Raising a lower bound with T1 and T2 operators, a few at a time: 4 electrons in 4 orbitals of maleimide with its C5–O6 bond stretched to 1.60 Å

Maleimide (C₄H₃NO₂, SMILES O=C1C=CC(=O)N1, with its heavy atoms numbered from the left), with its C5–O6 bond stretched from 1.20 to 1.60 Å. We keep 4 electrons in 4 localized RHF/6-31G orbitals, and freeze the other 46. Filled in the mean field: 1 = σ(C5–O6), 2 = p(N). Empty: 3 = π*(C5–O6), 4 = σ*(C5–O6).

Let a_p and b_p remove an up and a down electron from orbital p, and E_pq = a_p†a_q + b_p†b_q. Then H = Σ h_pq E_pq + ½ Σ (pq|rs) (E_pq E_rs − δ_qr E_ps) is defined by these rounded integrals, with h_pq = h_qp and (pq|rs) = (qp|rs) = (rs|pq). Any others are set to zero. That can drop small repulsion integrals, apart from their mean field, which we add to h. With that and the rounding, this H is only a model of the active space. Energies are in millihartree.
h11 = −1954, h22 = −1684, h33 = −1437, h44 = −1229, h14 = −111, h23 = −27
(11|11) = 663, (11|22) = 276, (11|33) = 471, (11|44) = 629, (22|22) = 576, (22|33) = 365, (22|44) = 261, (33|33) = 513, (33|44) = 450, (44|44) = 671
(12|12) = 4, (13|13) = 33, (14|14) = 186, (23|23) = 64, (24|24) = 3, (34|34) = 29
(11|14) = 7, (11|23) = 64, (22|14) = 54, (22|23) = −92, (33|14) = 82, (33|23) = 51, (44|14) = −75, (44|23) = 58
(12|13) = 10, (12|24) = 3, (12|34) = 8, (13|24) = 7, (13|34) = 25, (14|23) = 18, (24|34) = 8

E₀ is the lowest energy of this finite-basis H for N↑ = 2 up and N↓ = 2 down electrons. Write u_p = a_p†a_p and d_p = b_p†b_p for the occupations. ⟨H⟩ is linear in the moments, the expectation values of normal-ordered products, which make up the reduced density matrices (RDMs). As H is real, we can take the state to be real, so that a product and its adjoint have the same moment. We also average every state over exchanging up and down, so that ⟨d1⟩ = ⟨u1⟩ and so on. Minimizing ⟨H⟩ over all values of the moments that meet a chosen set of necessary conditions is a semidefinite program, and gives a lower bound (the variational 2-RDM method, or bootstrap).

The N-representability conditions that we impose are:
- Sum rules: ⟨(N↑ − 2)X⟩ = ⟨(N↓ − 2)X⟩ = 0, where X is 1, a_p†a_q or b_p†b_q.
- The square O†O has ⟨O†O⟩ ≥ 0 for every real combination O of the operators in a chosen basis, so that their moment matrix ⟨A†B⟩ is positive semidefinite. It has a block for each way of changing N↑ and N↓, up to exchanging them: a†a (with b†b and 1), a†b, aa, ba, a†a†, a†b†, a and a†. Complete blocks give the P (pair), Q (hole pair) and G (particle–hole) conditions.

For a cubic operator O, the three-body terms cancel in the anticommutator {O†, O} = O†O + OO†, which we take as its square. So ⟨{O†, O}⟩ ≥ 0 is one more condition on the same moments (Erdahl). Cubic operators in the basis get blocks of their own, with entries ⟨{A†, B}⟩. The blocks are a†aa (with b†ba) and b†aa, which if complete give the T2 condition, and aaa and baa, which give T1. As in the T2′ condition, block a†aa can also take linear operators L′ and L″, through ⟨(O + L′)†(O + L′) + (O + L″)(O + L″)†⟩ ≥ 0.

This H is small enough to diagonalize, so we do that first. To make a trial state, we take the main kets of the exact lowest state, and optimize and round their amplitudes. This trial state, which we don't normalize, gives an upper bound. In its kets, pq creates the singlet pair a_p†b_q† + a_q†b_p†, and pp creates a_p†b_p†.
ψ = 1000|11 22⟩ − 131|22 44⟩ − 61|11 33⟩ − 25|22 33⟩ + 23|11 23⟩ − 14|14 22⟩ + 10|12 34⟩ + 9|33 44⟩ − 5|14 23⟩ − 4|23 44⟩ + 3|14 33⟩
Its energy is U ≈ −4970.991, and its correlation energy, counted from its first ket, is 30. The orbitals hold 1.96, 1.99, 0.01 and 0.03 electrons, each rounded separately. By the gap we mean U minus the lower bound, and by a gain or loss a rise or fall of the lower bound. We also use E₀ to judge our progress and decide when to stop.

We start with every linear and quadratic operator in the basis. The bound is then −4971.754.

At each step we look for single operators or small groups that would rule out the current minimizer, and shortlist them, mainly by cheap estimates that use ψ. We try each candidate by solving again, and keep the one that raises the bound most per operator. Those that we show or work through are picked afterwards: the winner, and a sample that favours large gains and violations. Choices are made before rounding, and ties or very near ties are broken arbitrarily. Gains, losses and computed bounds follow from the rounded gaps, so a very small gain or loss shows as zero. Moments, matrix entries, weights and other diagnostics are each rounded from unrounded values, so they can disagree in the last digits, or show as zero when small. Numbers are computed in floating point unless they are called proved. Proved bounds are rounded outwards, and the windows between them come from the printed numbers, as do percentages. By the minimizer we mean the optimal moments, taken near their analytic centre if they aren't unique.

The dual solution is a certificate: it writes ⟨H⟩ as the bound plus nonnegative terms, such as weighted squares. A term's slack is its value in ψ, so the slacks add up to the gap and show where the bound, or ψ, falls short. In a tight certificate, an operator's square can therefore have a large weight only if the operator nearly annihilates ψ. A certificate's split into squares isn't unique, so squares that we quote in different places can come from different splits. If a square averages to −v at the minimizer, forcing it up to zero should raise the bound by about kv²/2, where k is its stiffness. A new operator often gains more than that, since it allows other squares too. One extra solve gives the stiffness of every square: 1/k = gᵀ(∇²Φ)⁻¹g, where g is the gradient of that average with respect to the independent moments, and Φ = −μ Σ log det is the interior-point solver's barrier, summed over the blocks and scalar inequalities, at the central path's point with μ = gap/200.

Step 1. The gap is 0.763. We try 22 candidates, and show 7.
Terms with most slack, taking at most one from each block: the square of a4†a3 + b4†b3 − 0.92 a2†a1 − 0.92 b2†b1 + … with weight 33 has 0.33.
(a) The minimizer has ⟨u2u3⟩ = 0.0002 (0.0007 in ψ) and ⟨a1†b2†b4a3⟩ = −0.016 (−0.010 in ψ; coefficient 28 in ⟨H⟩, counting every term with this moment). For A = b1†a3a2, B = b1†a4a1 and C = b3†a2a1,
⟨{A†, A}⟩ = ⟨u1⟩ − ⟨u1d2⟩ − ⟨u1d3⟩ + ⟨u2u3⟩ = 0.0002
⟨{A†, B}⟩ = ⟨a1†a4†a3a2⟩ = −0.00003, ⟨{B†, B}⟩ = ⟨u1⟩ + ⟨u1u4⟩ − ⟨u1d1⟩ − ⟨u1d4⟩ = 0
⟨{A†, C}⟩ = ⟨a1†b1†b3a3⟩ = −0.024, ⟨{B†, C}⟩ = −⟨a1†b2†b4a3⟩ = 0.016, ⟨{C†, C}⟩ = ⟨u3⟩ + ⟨u1u2⟩ − ⟨u1d3⟩ − ⟨u2d3⟩ = 0.98
So O = A − 0.9B + 0.04C has ⟨{O†, O}⟩ = −0.0013, against 0.00011 in ψ.
Adding b1†a4a1, b1†a3a2 and b3†a2a1 would give the enlarged matrix the lowest eigenvalue −0.00071, whose eigenvector's square has stiffness 950000, which suggests a gain of 0.24. They gain 0.407, and separately they gain 0.001, 0.000 and 0.000.
(b) The minimizer has ⟨u3⟩ = 0.0057 (0.0052 in ψ) and ⟨u2u3⟩ = 0.0002 (0.0007 in ψ). For A = b2a3a2,
⟨{A†, A}⟩ = 1 − 2⟨u2⟩ − ⟨u3⟩ + ⟨u2u3⟩ + ⟨u2d2⟩ + ⟨u2d3⟩ = −0.00009
So O = A has ⟨{O†, O}⟩ = −0.000090, against 0.00061 in ψ.
Adding b2a3a2 would give eigenvalue −0.000092 and stiffness 760000, so we expect 0.003. It gains 0.003.
Gains from other candidates: b2†a4a1 → 0.003; b3†a3a2, b4†a3a1 and b4†a4a2 → 0.180; b4a3a1, b3a4a1 and b4a4a2 → 0.180; b1a4a1, b1a3a2 and b3a4a3 → 0.407; b1a4a1 and b3a4a3 → 0.236.
We keep b1†a4a1, b1†a3a2 and b3†a2a1. To see why b1†a3a2 and b3†a2a1 go together, note that b1†a3a2|22 33⟩ = b3†a2a1|11 22⟩. These kets have amplitudes −25 and 1000 in ψ, so they cancel in b1†a3a2 + 0.025 b3†a2a1. Its square averages to 0.0000002 in ψ, against 0.00061 for b1†a3a2 alone. The new certificate has b3†a2a1 in the square of b1†a3a2 − 0.52 b1†a4a1 + 0.03 b3†a2a1, with weight 716, and its cross terms with b3†a2a1 supply 49 of the coefficient 66 of ⟨a1†b1†b3a3⟩ in ⟨H⟩.

Step 2. The gap is 0.356. We try 22 candidates, and show 8.
(a) The minimizer has ⟨a1†b3†b4a2⟩ = −0.0034 (−0.0019 in ψ; coefficient 32 in ⟨H⟩). For A = b1†a4a1 and B = b2†a3a1,
⟨{A†, A}⟩ = ⟨u1⟩ + ⟨u1u4⟩ − ⟨u1d1⟩ − ⟨u1d4⟩ = 0.00033
⟨{A†, B}⟩ = −⟨a1†b3†b4a2⟩ = 0.00340, ⟨{B†, B}⟩ = ⟨u2⟩ + ⟨u1u3⟩ − ⟨u1d2⟩ − ⟨u2d3⟩ = 0.0197
So O = A − 0.2B has ⟨{O†, O}⟩ = −0.00024, against 0.00027 in ψ.
Adding b2†a3a1 would give eigenvalue −0.00032 and stiffness 1700000, so we expect 0.087. It gains 0.134.
(b) The minimizer has ⟨a1†b3†b4a3⟩ = −0.0007 (−0.0003 in ψ; coefficient 100 in ⟨H⟩) and ⟨u1u3⟩ = 0.0039 (0.0044 in ψ). For A = b1†a4a1, B = b3†a3a1 and C = b3†a4a2,
⟨{A†, A}⟩ = ⟨u1⟩ + ⟨u1u4⟩ − ⟨u1d1⟩ − ⟨u1d4⟩ = 0.0003
⟨{A†, B}⟩ = −⟨a1†b3†b4a3⟩ = 0.00072, ⟨{B†, B}⟩ = ⟨u3⟩ + ⟨u1u3⟩ − ⟨u1d3⟩ − ⟨u3d3⟩ = 0.0008
⟨{A†, C}⟩ = −⟨a1†b2†b1a3⟩ = 0.0003, ⟨{B†, C}⟩ = ⟨a1†a3†a4a2⟩ = −0.0031, ⟨{C†, C}⟩ = ⟨u3⟩ + ⟨u2u4⟩ − ⟨u2d3⟩ − ⟨u3d4⟩ = 0.020
So O = A − B − 0.2C has ⟨{O†, O}⟩ = −0.00090, against 0.00040 in ψ.
Adding b3†a3a1 and b3†a4a2 would give eigenvalue −0.00052 and stiffness 560000, so we expect 0.076. They gain 0.057, and separately they gain 0.026 and 0.001.
(c) The minimizer has ⟨a1†b3†b4a2⟩ = −0.0034 (−0.0019 in ψ; coefficient 32 in ⟨H⟩) and ⟨u1d3⟩ = 0.0039 (0.0043 in ψ). For A = b1a3a2 and B = b2a4a2,
⟨{A†, A}⟩ = 1 − ⟨u1⟩ − ⟨u2⟩ − ⟨u3⟩ + ⟨u1d2⟩ + ⟨u1d3⟩ + ⟨u2u3⟩ = 0.00033
⟨{A†, B}⟩ = ⟨a1†b3†b4a2⟩ = −0.00340, ⟨{B†, B}⟩ = 1 − 2⟨u2⟩ − ⟨u4⟩ + ⟨u2u4⟩ + ⟨u2d2⟩ + ⟨u2d4⟩ = 0.0197
So O = A + 0.2B has ⟨{O†, O}⟩ = −0.00024, against 0.00027 in ψ.
Adding b1a3a2 and b2a4a2 would give eigenvalue −0.00025 and stiffness 2400000, so we expect 0.075. They gain 0.100, though neither helps alone.
Gains from other candidates: b2†a2a1 → 0.004; b2†a3a1, b2†a4a2 and b2†a4a3 → 0.206; b3†a3a1 → 0.026; b3a3a1 and b4a4a1 → 0.049; b4a3a1 and b1a4a3 → 0.027.
We keep b2†a3a1, which takes two electrons from σ(C5–O6) and π*(C5–O6) and puts one into p(N).

Step 3. The gap is 0.222. We try 22 candidates, and show 9.
Terms with most slack: the square of a1†a4 + b1†b4 − 0.36 a2†a3 + 0.39 + … with weight 284 has 0.06; the square of a3†b3 − 0.66 a1†b1 − 0.55 a1†b4 − 0.49 a4†b4 + … with weight 68 has 0.043.
(a) The minimizer has ⟨u2u4⟩ = 0.0165 (0.0172 in ψ) and ⟨a1†a3†a4a2⟩ = −0.0034 (−0.0025 in ψ; coefficient −40 in ⟨H⟩). For A = b2†a4a2, B = b2†a3a1 and C = b2†a4a3,
⟨{A†, A}⟩ = ⟨u2⟩ + ⟨u2u4⟩ − ⟨u2d2⟩ − ⟨u2d4⟩ = 0.00065
⟨{A†, B}⟩ = ⟨a1†a3†a4a2⟩ = −0.0034, ⟨{B†, B}⟩ = ⟨u2⟩ + ⟨u1u3⟩ − ⟨u1d2⟩ − ⟨u2d3⟩ = 0.020
⟨{A†, C}⟩ = −⟨d2a2†a3⟩ + ⟨u4a2†a3⟩ = −0.023, ⟨{B†, C}⟩ = −⟨u3a1†a4⟩ + ⟨d2a1†a4⟩ = −0.011, ⟨{C†, C}⟩ = ⟨u2⟩ − ⟨u2d3⟩ − ⟨u2d4⟩ + ⟨u3u4⟩ = 0.98
So O = A + 0.2B + 0.03C has ⟨{O†, O}⟩ = −0.00054, against 0.00017 in ψ.
Adding b2†a4a2 and b2†a4a3 would give eigenvalue −0.00088 and stiffness 230000, so we expect 0.089. They gain 0.072, and separately they gain 0.048 and 0.001.
(b) The minimizer has ⟨a1†b4†b3a2⟩ = −0.00013 (−0.00037 in ψ; coefficient 32 in ⟨H⟩) and ⟨u2u4⟩ = 0.0165 (0.0172 in ψ). For A = b1†a3a2, B = b2†a4a2 and C = b3†a2a1,
⟨{A†, A}⟩ = ⟨u1⟩ − ⟨u1d2⟩ − ⟨u1d3⟩ + ⟨u2u3⟩ = 0.00063
⟨{A†, B}⟩ = −⟨a1†b4†b3a2⟩ = 0.00013, ⟨{B†, B}⟩ = ⟨u2⟩ + ⟨u2u4⟩ − ⟨u2d2⟩ − ⟨u2d4⟩ = 0.00065
⟨{A†, C}⟩ = ⟨a1†b1†b3a3⟩ = −0.0249, ⟨{B†, C}⟩ = ⟨a1†b2†b3a4⟩ = −0.0196, ⟨{C†, C}⟩ = ⟨u3⟩ + ⟨u1u2⟩ − ⟨u1d3⟩ − ⟨u2d3⟩ = 0.98
So O = A + 0.7B + 0.04C has ⟨{O†, O}⟩ = −0.00039, against 0.00039 in ψ.
Adding b2†a4a2 would give eigenvalue −0.00046 and stiffness 240000, so we expect 0.025. It gains 0.048.
(c) The minimizer has ⟨a1†b3†b4a3⟩ = −0.00056 (−0.00026 in ψ; coefficient 100 in ⟨H⟩) and ⟨u1u3⟩ = 0.0037 (0.0044 in ψ). For A = b1†a4a1 and B = b3†a3a1,
⟨{A†, A}⟩ = ⟨u1⟩ + ⟨u1u4⟩ − ⟨u1d1⟩ − ⟨u1d4⟩ = 0.00025
⟨{A†, B}⟩ = −⟨a1†b3†b4a3⟩ = 0.00056, ⟨{B†, B}⟩ = ⟨u3⟩ + ⟨u1u3⟩ − ⟨u1d3⟩ − ⟨u3d3⟩ = 0.00072
So O = A − 0.7B has ⟨{O†, O}⟩ = −0.00018, against 0.00030 in ψ.
Adding b3†a3a1 would give eigenvalue −0.00020 and stiffness 710000, so we expect 0.014. It gains 0.015.
Gains from other candidates: b1†a4a2, b4†a3a1 and b4†a4a2 → 0.061; b2†a2a1 → 0.007; b2†a4a2 and b3†a3a1 → 0.064; b3†a3a1 and b3†a4a2 → 0.057; b3a3a1, b4a4a1 and b3a4a2 → 0.044; b4a3a1, b3a4a1 and b4a4a2 → 0.033.
We keep b2†a4a2, which takes two electrons from p(N) and σ*(C5–O6) and puts one into p(N). The new certificate has b2†a4a2 in the square of b1†a3a2 − 0.29 b1†a4a1 + 0.11 b2†a4a2 + 0.04 b2†a3a1 + …, with weight 888.

Step 4. The gap is 0.174. We try 23 candidates, and show 9.
Slack in each block or other part of the certificate, leaving out any that rounds to zero: a†a 0.087, a†b 0.043, ba 0.020, a†b† 0.010, b†aa 0.014.
The minimizer has ⟨u2u4⟩ = 0.0159 (0.0172 in ψ). For A = b2†a4a1, B = b1†a4a2 and C = b4†a2a1,
⟨{A†, A}⟩ = ⟨u2⟩ + ⟨u1u4⟩ − ⟨u1d2⟩ − ⟨u2d4⟩ = 0.0004
⟨{A†, B}⟩ = −⟨a1†b1†b2a2⟩ = −0.00145, ⟨{B†, B}⟩ = ⟨u1⟩ − ⟨u1d2⟩ − ⟨u1d4⟩ + ⟨u2u4⟩ = 0.0183
⟨{A†, C}⟩ = −⟨a2†b2†b4a4⟩ = 0.0001, ⟨{B†, C}⟩ = ⟨a1†b1†b4a4⟩ = −0.1291, ⟨{C†, C}⟩ = ⟨u4⟩ + ⟨u1u2⟩ − ⟨u1d4⟩ − ⟨u2d4⟩ = 0.98
So O = A + 0.7B + 0.1C has ⟨{O†, O}⟩ = −0.00092, against 0.00058 in ψ.
Adding b1†a4a2, b2†a4a1 and b4†a2a1 would give eigenvalue −0.00069 and stiffness 45000, so we expect 0.011. They gain 0.010, though none of them helps alone.
Other candidates:
add | lowest eigenvector of the enlarged matrix | eigenvalue −v | eigenvector's square in ψ | k | kv²/2 | gain
b1†a3a1, b1†a4a2, b4†a3a1 | b1†a3a1 + 0.2 b1†a4a2 − 0.1 b4†a3a1 | −0.00031 | 0.00014 | 420000 | 0.020 | 0.023
b2†a2a1 | 0.6 b1†a4a1 − 0.5 b2†a2a1 − 0.5 b1†a3a2 − 0.3 b2†a4a2 + … | −0.000062 | 0.000071 | 500000 | 0.001 | 0.002
b2†a4a3 | b2†a4a2 + 0.2 b2†a3a1 − 0.2 b1†a4a1 + 0.025 b2†a4a3 + … | −0.00027 | 0.000079 | 470000 | 0.017 | 0.024
b3†a3a1 | 0.6 b3†a3a1 − 0.6 b2†a4a2 − 0.4 b1†a4a1 − 0.2 b1†a3a2 + … | −0.00022 | 0.00010 | 550000 | 0.013 | 0.016
b3†a4a2 | 0.6 b1†a3a2 − 0.6 b1†a4a1 + 0.5 b2†a4a2 + 0.07 b3†a4a2 + … | −0.000029 | 0.00014 | 3900000 | 0.002 | 0.006
b3†a4a3 | 0.7 b2†a4a2 + 0.6 b3†a4a3 + 0.3 b1†a3a2 − 0.2 b1†a4a1 + … | −0.00021 | 0.000032 | 2100000 | 0.046 | 0.044
b4†a4a1 | 0.9 b1†a4a1 + 0.2 b4†a4a1 + 0.2 b1†a3a2 + 0.2 b2†a4a2 + … | −0.000025 | 0.0000053 | 10000000 | 0.003 | 0.008
b3a3a1, b4a4a1 | b4a4a1 − 0.2 b3a3a1 | −0.00027 | 0.00012 | 470000 | 0.017 | 0.008
We keep b3†a4a3, which takes two electrons from π*(C5–O6) and σ*(C5–O6) and puts one into π*(C5–O6).

Step 5. The gap is 0.130. We try 22 candidates, and show 9.
Slack by part: a†a 0.067, a†b 0.034, ba 0.013, a†b† 0.008, b†aa 0.008.
Terms with most slack: the square of a1†a4 + b1†b4 − 0.28 a2†a3 − 0.28 b2†b3 + … with weight 336 has 0.048; the square of a1†b4 + 0.55 a4†b4 − 0.44 a3†b3 − 0.31 a2†b3 + … with weight 118 has 0.033.
add | eigenvector | −v | in ψ | k | kv²/2 | gain
b2†a2a1 | 0.7 b2†a2a1 − 0.5 b1†a4a1 + 0.4 b1†a3a2 + 0.2 b2†a4a2 + … | −0.00013 | 0.000017 | 380000 | 0.003 | 0.004
b2†a4a3, b4†a3a2 | 0.7 b2†a4a2 − 0.4 b3†a4a3 − 0.4 b4†a3a2 + 0.3 b1†a3a2 + … | −0.00016 | 0.000041 | 750000 | 0.010 | 0.018
b3†a3a1, b3†a4a2, b4†a4a1 | 0.7 b3†a3a1 − 0.6 b4†a4a1 + 0.3 b3†a4a3 − 0.2 b1†a4a1 + … | −0.00060 | 0.000021 | 300000 | 0.054 | 0.066
b3†a3a1, b4†a4a1 | 0.6 b4†a4a1 − 0.5 b3†a3a1 − 0.5 b3†a4a3 + 0.3 b1†a4a1 + … | −0.00034 | 0.00012 | 920000 | 0.053 | 0.043
b3†a3a1, b4†a4a1, b4†a3a2 | 0.6 b4†a4a1 − 0.6 b3†a3a1 − 0.4 b3†a4a3 + 0.3 b4†a3a2 + … | −0.00041 | 0.000026 | 750000 | 0.063 | 0.057
b4†a4a1 | 0.6 b1†a4a1 + 0.6 b4†a4a1 − 0.5 b3†a4a3 − 0.2 b2†a4a2 + … | −0.00011 | 0.000029 | 1100000 | 0.007 | 0.013
b4†a3a2 | b1†a3a2 − 0.2 b4†a3a2 + 0.1 b2†a4a2 − 0.08 b1†a4a1 + … | −0.000029 | 0.000029 | 13000000 | 0.005 | 0.012
b3a2a1, b4a3a2, b3a4a2 | 0.7 b4a3a2 − 0.6 b3a2a1 + 0.3 b3a4a2 | −0.00012 | 0.00022 | 1100000 | 0.008 | 0.007
b4a3a1, b3a4a1, b4a4a2 | 0.8 b3a4a1 + 0.6 b4a3a1 + 0.2 b4a4a2 | −0.00033 | 0.00023 | 170000 | 0.009 | 0.007
We keep b3†a3a1, b3†a4a2 and b4†a4a1. The new certificate has b3†a4a2 in the square of b1†a4a1 − 0.77 b3†a3a1 − 0.59 b3†a4a3 + 0.38 b4†a4a1 − 0.11 b3†a4a2 + …, with weight 173, and its cross terms with b3†a4a2 supply 15 of the coefficient 32 of ⟨a1†b3†b4a2⟩ in ⟨H⟩.

Step 6. The gap is 0.064. We try 20 candidates, and show 6.
Slack by part: a†a 0.048, a†b 0.003, ba 0.005, a†b† 0.004, b†aa 0.004.
Terms with most slack: the square of a1†a4 + b1†b4 − 0.22 a2†a3 − 0.22 b2†b3 + … with weight 348 has 0.029.
add | eigenvector | −v | in ψ | k | kv²/2 | gain
b1†a4a2, b2†a3a2, b4†a4a3 | 0.8 b2†a3a2 + 0.6 b4†a4a3 − 0.06 b1†a4a2 | −0.00013 | 0.000054 | 160000 | 0.001 | 0.001
b2†a2a1 | 0.8 b2†a2a1 − 0.6 b4†a4a1 − 0.1 b3†a3a1 + 0.04 b2†a3a1 + … | −0.00018 | 0.000008 | 160000 | 0.003 | 0.011
b2†a3a2, b4†a4a3 | 0.7 b4†a4a3 + 0.7 b2†a3a2 | −0.000073 | 0.00013 | 140000 | <0.001 | 0.000
b2†a4a3 | 0.7 b2†a4a2 − 0.5 b3†a4a3 − 0.5 b1†a4a1 + 0.025 b2†a4a3 + … | −0.000054 | 0.000019 | 2500000 | 0.004 | 0.012
b1a2a1, b3a3a2 | b3a3a2 − 0.025 b1a2a1 | −0.000024 | 0.0000006 | 17000000 | 0.005 | 0.004
b4a2a1, b2a4a1 | 0.7 b4a2a1 + 0.7 b2a4a1 | −0.000073 | 0.00013 | 140000 | <0.001 | 0.000
We keep b2†a4a3, which takes two electrons from π*(C5–O6) and σ*(C5–O6) and puts one into p(N). Note that (b2†a4a2)†|11 23⟩ = −(b2†a4a3)†|11 22⟩. These kets have amplitudes 23 and 1000 in ψ, so they cancel in the adjoint of b2†a4a2 + 0.023 b2†a4a3. Its square averages to 0.00044 in ψ, against 0.0010 for b2†a4a2 alone. The new certificate has b2†a4a3 in the square of b2†a4a2 − 0.91 b3†a4a3 − 0.26 b4†a4a1 + 0.04 b2†a4a3 + …, with weight 211, and its cross terms with b2†a4a3 supply 4.5 of the coefficient 28 of ⟨a1†b2†b4a3⟩ in ⟨H⟩.

With 10 operators added, the bound is −4971.043 and the gap is 0.052. We stop here, because little is left to gain in this way.

To judge what completing one block would gain, we can add up kv²/2 over the negative eigenvectors that it would have at the last minimizer:
block | lowest eigenvalue | Σ kv²/2 | gain
a†aa | −0.00019 | 0.081 | 0.048
b†aa | −0.00013 | 0.021 | 0.040
aaa | 0 | 0 | 0.000
baa | −0.00013 | 0.021 | 0.040
Completing every cubic block would leave a gap of 0.004.

Call an orbital full if it holds over 1.5 electrons in ψ, empty if under 0.5, and otherwise half-full. This is what the bound loses when a whole class of operators is taken out of the basis, leaving aside the constant and any linear operators:
takes electrons from | puts them into | operators | loss
empty, full | full | 4 | 0.470
empty, empty | full | 1 | 0.012
full, full | empty | 1 | 0.115
empty, full | empty | 3 | 0.077
empty, empty | empty | 1 | 0.036

A cheaper search takes the candidate with the highest score per operator at each step, without trying the others. Let −v be the lowest eigenvalue that the candidate's block would have at the minimizer, and s the average in ψ of that eigenvector's square. From the same start, each score picks up to 10 operators, and stops sooner if it finds no candidate that fits. These are its picks, and the gap after each:
By the violation v: b1†a4a1, b1†a3a2 and b3†a2a1 → 0.356; b2†a3a1 → 0.222; b2†a4a2 → 0.174; b2†a4a3 → 0.150; b2†a2a1 → 0.142; b4†a3a2 → 0.112; b3†a4a3 → 0.099; b3†a4a2 → 0.067.
By the relative violation v/(v + s): b1†a3a2 and b3†a2a1 → 0.527; b2†a2a1 → 0.526; b1†a4a1 → 0.352; b2†a3a1 → 0.215; b2†a4a2 → 0.172; b3†a4a3 → 0.126; b4†a4a1 → 0.115; b4†a3a2 → 0.107; b3†a3a1 → 0.072.
By their product v²/(v + s): b3†a4a1, b3†a3a2 and b4†a3a1 → 0.527; b4†a4a2 → 0.338; b1†a2a1 → 0.243; b1†a3a1 → 0.211; b1†a4a2 → 0.177; b4†a4a3 → 0.136; b4†a2a1 → 0.073; b2†a4a1 → 0.058.
By the estimate kv²/2, capped at gap × v/(v + s): b3†a4a1, b3†a3a2, b4†a3a1 and b4†a4a2 → 0.338; b4†a2a1 → 0.238; b1†a4a3 → 0.143; b4†a4a3 → 0.119; b1†a2a1 and b2†a3a2 → 0.065; b2†a4a1 → 0.052.
The search above left 0.052 after 10 operators.

The sum-of-squares certificate for the conditions that we chose, rounded to rational numbers and verified in exact arithmetic, proves E₀ ≥ −4971.043. These are some of its main squares:
weight | operator | slack
559 | b1†b4 + 0.47 a1†a4 + 0.13 a4†a1 + 0.1 d4 + … | 0.020
436 | a1†a4 + 0.16 u4 − 0.13 d4 + 0.13 b4†b1 + … | 0.010
293 | b4a4 + 0.13 b1a1 + 0.1 b3a3 − 0.06 b4a1 + … | 0.001
995 | b1†a3a2 + 0.13 b4†a4a1 + 0.08 b3†a4a3 + 0.05 b2†a4a2 + … | 0.001
323 | b2†a4a2 − 0.25 b3†a4a3 + 0.13 b2†a3a1 + 0.07 b3†a4a2 + … | 0.004
291 | b3†a4a3 + 0.25 b3†a3a1 + 0.18 b4†a4a1 − 0.05 b2†a3a1 + … | 0.001
Note that a1†a4|22 44⟩ = b4†b1|11 22⟩. These kets have amplitudes −131 and 1000 in ψ, so they cancel in a1†a4 + 0.13 b4†b1. Its square averages to 0.00046 in ψ, against 0.017 for a1†a4 alone.
Note that b4a4|22 44⟩ = b1a1|11 22⟩. These kets have amplitudes −131 and 1000 in ψ, so they cancel in b4a4 + 0.13 b1a1. Its square averages to less than 0.00001 in ψ, against 0.017 for b4a4 alone.
Since b1†a3a2 takes an electron from the nearly empty π*(C5–O6), and its adjoint puts an electron into the nearly full p(N), both nearly annihilate ψ, and its square averages to only 0.0006 there.

With the trial state, we have proved −4971.043 ≤ E₀ ≤ −4970.991, a window of 0.052, or 0.17% of ψ's correlation energy. Our earlier diagonalization gave E₀ ≈ −4970.995, so the lower bound is off by 0.048 and the upper by 0.004.